Weighted clusters for the spin-1/2 Heisenberg model on the breathing kagome lattice, J = (1, 0.5)

Spins 1/2 sit on the infinite breathing kagome lattice. Its 2D cell has three sites (A1 to A3), and A2(1,−1) is A2 shifted by (1,−1) cells. Each cell's six bonds form two symmetry classes:
class 1, J₁ = 1: A1–A2, A1–A3, A2–A3 (making triangles)
class 2, J₂ = 0.5: A1–A2(1,−1), A1–A3(0,−1), A2–A3(−1,0) (making triangles)
H = Σ J Sᵢ·Sⱼ counts each bond once, with ħ = 1. Bound the ground-state energy per site, e.

Bounds are rounded outwards (lower ones down, upper ones up), and a tiny safety margin can shift even round values. Gaps and percentages come from the printed numbers.

Let c₁, c₂ be the means of ⟨S·S⟩ over each class. Then e = c₁ + 0.5 c₂. Adding angular momenta shows 3c₂ ≥ −3/4 on a triangle (A1, A3(0,−1), A2(1,−1)) and 3c₁ ≥ −3/4 on a triangle (A1, A2, A3). Multiplying by 1/6 and 1/3 and summing gives e ≥ −0.3750.

Any state bounds e from above. These repeat a unit along the given cell vectors, perhaps with commuting or disjoint gates on top, so that interval arithmetic can evaluate them on the infinite lattice.
optimized unit | repeated by | e ≤
three unentangled spins | (1,0) (0,1) | −0.1875 + 10⁻⁶
three spins with 6 commuting gates exp(−iθSᶻSᶻ), one a bond, in local axes | (1,0) (0,1) | −0.2956
one 15-site cluster | (2,−3) (1,1) | −0.3224
one 15-site cluster joined by four 3-site gates | (2,−3) (1,1) | −0.3235

For Anderson's cluster bound, spread one cell's total couplings, 3 for c₁ and 1.5 for c₂, over the matching terms in a cluster, to make an operator W. Averaged over its symmetry copies, ⟨W⟩ = 3e in the ground state, so e ≥ λ/3 for its lowest eigenvalue λ. The weights can be tuned, and other terms added with weights that cancel over equivalent places, since neither changes that average. These are five of 46 clusters tried with tuned weights, each the best trade-off of bound and simplicity in its size range, except III, picked as a weaker contrast:
I, A1 with its four neighbours: A1, A2, A3, A3(0,−1), A2(1,−1)
II, a class-2 triangle with five of its six neighbours: A1, A3(0,−1), A2(1,−1), A2, A3, A1(0,−1), A2(0,−1), A1(1,−1)
III, a hexagon with three of its six neighbours: A1, A2, A3(−1,0), A1(−1,0), A2(0,−1), A3(0,−1), A1(−1,1), A2(1,−1), A3(−1,−1)
IV, a class-2 triangle with its six neighbours and two further sites: A1, A3(0,−1), A2(1,−1), A2, A3, A1(0,−1), A2(0,−1), A1(1,−1), A3(1,−1), A2(1,−2), A3(0,−2)
V, A1 with its four neighbours and eight further sites: A1, A2, A3, A3(0,−1), A2(1,−1), A2(0,−1), A3(1,−1), A1(0,−1), A1(1,−1), A2(1,0), A3(−1,0), A1(0,1), A1(−1,1)

The table has certified lower bounds on e, with the number of free weights in brackets. The gap is from a row's best bound to the best trial state's energy, relative to that energy's magnitude, 0.3235.
cluster | sites | bonds by class | equal weights | tuned weights | added pair terms | added four-site terms | gap | seconds
I | 5 | 3+3 | −0.3751 | −0.3751 (2) | none free | none free | 16% | <0.1
II | 8 | 7+3 | −0.4465 | −0.3609 (8) | −0.3592 (21) | −0.3566 (159) | 10% | 0.4
III | 9 | 3+9 | −0.7670 | −0.7640 (1) | none free | none free | 136% | <0.1
IV | 11 | 9+6 | −0.3751 | −0.3547 (13) | −0.3520 (41) | not run | 8.8% | 0.9
V | 13 | 9+9 | −0.3751 | −0.3513 (8) | −0.3494 (28) | not run | 8.0% | 3
On V, tuned weights close 46% of the gap from −0.3751 and added pair terms 3.7%. The 8 sites of II beat the 9 of III by 0.4074.

Number the sites of V from 1 to 13. Each row's terms share its weight evenly.
for | terms | equal weight | mean in a ground state of that W | tuned weight
c₁ | 1–2, 1–3 | 2/3 | −0.246 | 1.197
c₁ | 2–3 | 1/3 | −0.258 | 0.532
c₁ | 4–6, 5–7 | 2/3 | −0.024 | 0.469
c₁ | 4–8, 5–9 | 2/3 | −0.118 | 0.469
c₁ | 6–8, 7–9 | 2/3 | −0.608 | 0.333
c₂ | 1–4, 1–5 | 1/3 | −0.117 | 0.716
c₂ | 2–11, 3–10 | 1/3 | −0.115 | 0.193
c₂ | 2–13, 3–12 | 1/3 | −0.058 | 0.193
c₂ | 4–5 | 1/6 | −0.517 | 0.308
c₂ | 10–12, 11–13 | 1/3 | −0.577 | 0.09
Equal weights let c₁ be −0.608 on 6–8 but −0.024 on the equivalent 4–6. Tuning gives these two terms the weights 0.17 and 0.23, and both means become −0.242 in a mixture of the tuned W's lowest states. For total Sᶻ = 1/2, 3/2, 5/2, 7/2, 9/2, W's lowest levels are −1.0542, −1.0474, −1.0463, −0.9338, −0.6004, and no other sector goes below the least of them. With these rounded weights, interval Cholesky factorization proves W ≥ −1.0543, so e ≥ −0.3515. The table's −0.3513 comes from a separate certificate, with the weights tuned to seven decimals.

The best lower bound is the table's entry for V with added pair terms, whose certificate isn't printed. So −0.3494 ≤ e ≤ −0.3235, which is 0.1360 to 0.1619 below the unentangled state's −0.1875. Diagonalizing 18 sites with periods (2,−2) (1,2) gives an uncertified −0.3407.
uncertified mean | optimum of cluster V | best trial state | difference × coefficient in e
c₁ | −0.2415 | −0.2388 | 0.0027
c₂ | −0.2157 | −0.1695 | 0.0231
The last column adds up to 0.0258, which differs from cluster V's gap of 0.0259 owing to rounding.

Retuning cluster V, without added terms, at other values of J₂ gives these bounds, beside its uncertified means:
J₂ | e ≥ | c₁ | c₂
−0.1 | −0.2671 | −0.25 | 0.18
0.1 | −0.2687 | −0.25 | −0.19
0.3 | −0.3087 | −0.25 | −0.21
0.7 | −0.3957 | −0.24 | −0.23
0.9 | −0.4413 | −0.23 | −0.23
1.3 | −0.5348 | −0.23 | −0.24
Used as a trial state at another J₂, the original ground state has energy e + (c₂)(J₂ − 0.5), which can't be below that row's bound. Since e ≤ −0.3235, J₂ = 1.3 gives c₂ ≥ (−0.5348 + 0.3235)/0.8 ≥ −0.265 and J₂ = 0.1 gives c₂ ≤ (−0.2687 + 0.3235)/(−0.4) ≤ −0.137.